One electron on the bare nuclei of C₄H₇NO (SMILES C=CCC(N)=O)

The 13 nuclei of C₄H₇NO are fixed by this idealized Z-matrix, in bohr and degrees:
C1
C2 C1 2.55
C3 C2 2.85 C1 124
C4 C3 2.85 C2 110 C1 −120
N5 C4 2.6 C3 115 C2 100
O6 C4 2.3 C3 124 C2 −80
H7 C1 2.05 C2 122 C3 0
H8 C1 2.05 C2 121 C3 180
H9 C2 2.05 C1 119 H7 180
H10 C3 2.05 C2 110 C1 120
H11 C3 2.05 C2 112 C1 0
H12 N5 1.9 C4 120 C3 −25
H13 N5 1.9 C4 115 C3 −170
One nonrelativistic electron in ℝ³ has H = −½Δ − Σ Zᵢ/rᵢ in atomic units. We enclose the deepest levels of this ion, C₄H₇NO⁴⁵⁺.

Bounds are rounded outwards (lower ones down, upper ones up). Percentages come from the printed numbers.

Near a nucleus Z, the other 12 attract by Φ + U₁ + U₂ + …, where the multipole Uₗ has the angular mean square (Mₗrˡ)²/(2l+1), so M₁ is the field. Its 1s level should be near e = −Z²/2 − Φ. Distances are shown rounded, but all sums use them unrounded.
C1: Φ = 6/2.55 + 6/4.77 + 6/6.70 + 7/7.60 + 8/8.26 + 2×1/2.05 + 1/3.97 + 1/6.08 + 1/5.05 + 1/6.88 + 1/9.12 ≈ 8.240, so e ≈ −26.240. The fields, 0.92 from C2, 0.26 from C3, 0.24 from H7, 0.24 from H8 and 8 more, combine to M₁ = 1.37; M₂ = 0.452 and M₃ = 0.212.
C2: Φ = 6/2.55 + 6/2.85 + 6/4.67 + 7/6.26 + 8/5.93 + 1/4.03 + 1/4.01 + 1/2.05 + 1/4.04 + 1/4.09 + 1/6.18 + 1/7.73 ≈ 9.980, so e ≈ −27.980. The fields, 0.92 from C1, 0.74 from C3, 0.28 from C4, 0.24 from H9 and 8 more, combine to M₁ = 0.904; M₂ = 0.504 and M₃ = 0.238.
C3: Φ = 6/4.77 + 2×6/2.85 + 7/4.60 + 8/4.55 + 1/5.27 + 1/6.63 + 1/4.20 + 2×1/2.05 + 1/4.93 + 1/6.29 ≈ 10.663, so e ≈ −28.663. The fields, 0.74 from C2, 0.74 from C4, 0.39 from O6, 0.33 from N5 and 8 more, combine to M₁ = 1.14; M₂ = 0.256 and M₃ = 0.242.
C4: Φ = 6/6.70 + 6/4.67 + 6/2.85 + 7/2.6 + 8/2.3 + 1/7.30 + 1/8.36 + 1/5.31 + 1/4.01 + 1/3.99 + 1/3.91 + 1/3.81 ≈ 11.919, so e ≈ −29.919. The fields, 1.5 from O6, 1.0 from N5, 0.74 from C3, 0.28 from C2 and 8 more, combine to M₁ = 0.355; M₂ = 0.748 and M₃ = 0.439.
N5: Φ = 6/7.60 + 6/6.26 + 6/4.60 + 6/2.6 + 8/4.27 + 1/7.68 + 1/9.28 + 1/7.26 + 1/6.13 + 1/4.67 + 2×1/1.9 ≈ 9.041, so e ≈ −33.541. The fields, 0.89 from C4, 0.44 from O6, 0.28 from C3, 0.28 from H12 and 8 more, combine to M₁ = 1.53; M₂ = 0.456 and M₃ = 0.231.
O6: Φ = 6/8.26 + 6/5.93 + 6/4.55 + 6/2.3 + 7/4.27 + 1/9.22 + 1/9.66 + 1/5.79 + 1/4.98 + 1/6.09 + 1/5.91 + 1/4.61 ≈ 8.441, so e ≈ −40.441. The fields, 1.1 from C4, 0.38 from N5, 0.29 from C3, 0.17 from C2 and 8 more, combine to M₁ = 2.03; M₂ = 0.604 and M₃ = 0.223.

Cutting space into disjoint balls and their exterior, with Neumann conditions, lowers every level. For a nucleus alone in a ball of radius d, the slopes of hydrogen's regular s and p solutions at Zd give floors, in units of Z²: O (d = 1) has its first two levels above −0.501×64 and −0.159×64; N (d = 0.8) has its first two levels above −0.503×49 and −0.181×49; C (d = 0.8) has its first two levels above −0.509×36 and −0.193×36; H (d = 0.6) has no level under −2.557. In C4's ball the others attract by at most Σ Z/(distance − 0.8) ≈ 6/5.90 + 6/3.87 + 6/2.05 + 7/1.8 + 8/1.5 + 1/6.50 + 1/7.56 + 1/4.51 + 1/3.21 + 1/3.19 + 1/3.11 + 1/3.01, which rounds up to 16.6. The exterior's potential is harmonic, so it is lowest on some ball's surface. For each ball, here are that attraction, the floors under its first two levels, and the floor under the potential on its surface.
ball | others | first | second | surface
C1 | 10.7 | −29.1 | −17.7 | −18.2
C2 | 13.2 | −31.6 | −20.2 | −20.7
C3 | 14.1 | −32.5 | −21.1 | −21.6
C4 | 16.6 | −35.0 | −23.6 | −24.1
N5 | 11.9 | −36.6 | −20.8 | −20.7
O6 | 11.9 | −44.0 | −22.1 | −19.9
H11 (the worst H) | 13.6 | −16.2 | – | −15.3
So at most 6 levels lie under ρ = −24.1, set by C4's surface, and the ground energy is at least −44, against −1058 for the united atom.

With that count, Temple's lower bound lies about σ²/(−24.1 − e) under the energy of a trial function with variance σ². A plain 1s has σ² ≈ M₁²/Z² + 9M₂²/2Z⁴ + 45M₃²/Z⁶. The factor 1 + Σ Uₗ(1/(lZ²) + r/((l+1)Z)), over l ≤ L, cancels those multipoles and gains about 9M₁²/4Z⁴ + 15M₂²/2Z⁶ + 525M₃²/8Z⁸.
C1: σ² ≈ 1.37²/36 + 0.452²/288 + 0.212²/1037 ≈ 0.053, and with every remainder bounded it is at most 0.054, costing 0.054/2.14 = 0.025. Polarizing gains 0.0033 + 3.3×10⁻⁵ + 1.8×10⁻⁶, and leaves σ² ≤ 0.0013, 0.00018, 0.00012 for L = 1, 2, 3.
C2: σ² ≈ 0.904²/36 + 0.504²/288 + 0.238²/1037 ≈ 0.024, and with every remainder bounded it is at most 0.024, costing 0.024/3.88 = 0.0062. Polarizing gains 0.0014 + 4.1×10⁻⁵ + 2.2×10⁻⁶, and leaves σ² ≤ 0.0011, 9.7×10⁻⁵, 2.8×10⁻⁵ for L = 1, 2, 3.
C3: σ² ≈ 1.14²/36 + 0.256²/288 + 0.242²/1037 ≈ 0.036, and with every remainder bounded it is at most 0.037, costing 0.037/4.56 = 0.0081. Polarizing gains 0.0023 + 1.1×10⁻⁵ + 2.3×10⁻⁶, and leaves σ² ≤ 0.00037, 0.00013, 5.4×10⁻⁵ for L = 1, 2, 3.
C4: σ² ≈ 0.355²/36 + 0.748²/288 + 0.439²/1037 ≈ 0.0056, and with every remainder bounded it is at most 0.0059, costing 0.0059/5.82 = 0.0010. Polarizing gains 0.00022 + 9.0×10⁻⁵ + 7.5×10⁻⁶, and leaves σ² ≤ 0.0023, 0.00026, 3.0×10⁻⁵ for L = 1, 2, 3.
N5: σ² ≈ 1.53²/49 + 0.456²/534 + 0.231²/2614 ≈ 0.048, and with every remainder bounded it is at most 0.049, costing 0.049/9.44 = 0.0052. Polarizing gains 0.0022 + 1.3×10⁻⁵ + 6.1×10⁻⁷, and leaves σ² ≤ 0.00060, 7.3×10⁻⁵, 4.6×10⁻⁵ for L = 1, 2, 3.
O6: σ² ≈ 2.03²/64 + 0.604²/910 + 0.223²/5825 ≈ 0.065, and with every remainder bounded it is at most 0.065, costing 0.065/16.3 = 0.0040. Polarizing gains 0.0023 + 1.0×10⁻⁵ + 1.9×10⁻⁷, and leaves σ² ≤ 0.00062, 5.5×10⁻⁵, 4.2×10⁻⁵ for L = 1, 2, 3.

Lehmann's method treats the 6 functions together: if (H−λ)(H−ρ) is negative on the span of m of them, m levels lie between λ and ρ. Terms between sites are bounded by Cauchy–Schwarz. This and Ritz's upper bounds take 0.9 s of interval arithmetic. The table has each level's enclosure without polarization, its widths before rounding as L grows, and the best enclosure.
level | near | L=0 | widths at L=1, 2, 3 | best | width/Φ
1 | O6 | [−40.4449, −40.4408] | 4×10⁻⁵, 3×10⁻⁶, 2×10⁻⁶ | [−40.443126, −40.443123] | 4×10⁻⁵%
2 | N5 | [−33.5459, −33.5407] | 6×10⁻⁵, 7×10⁻⁶, 4×10⁻⁶ | [−33.542985, −33.542980] | 6×10⁻⁵%
3 | C4 | [−29.9200, −29.9189] | 0.0004, 4×10⁻⁵, 6×10⁻⁶ | [−29.919283, −29.919275] | 7×10⁻⁵%
4 | C3 | [−28.6714, −28.6633] | 8×10⁻⁵, 3×10⁻⁵, 1×10⁻⁵ | [−28.66560, −28.66558] | 0.0002%
5 | C2 | [−27.9860, −27.9798] | 0.0003, 3×10⁻⁵, 7×10⁻⁶ | [−27.981274, −27.981266] | 8×10⁻⁵%
6 | C1 | [−26.266, −26.240] | 0.0006, 8×10⁻⁵, 5×10⁻⁵ | [−26.24383, −26.24377] | 0.0007%

The C levels spread over at least 3.67, from C4 up to C1. To more digits C1's e is in [−26.2404591, −26.2404590], so level 6 lies between 0.00331 and 0.00338 below it. The balls' −44 was 8.8% too low.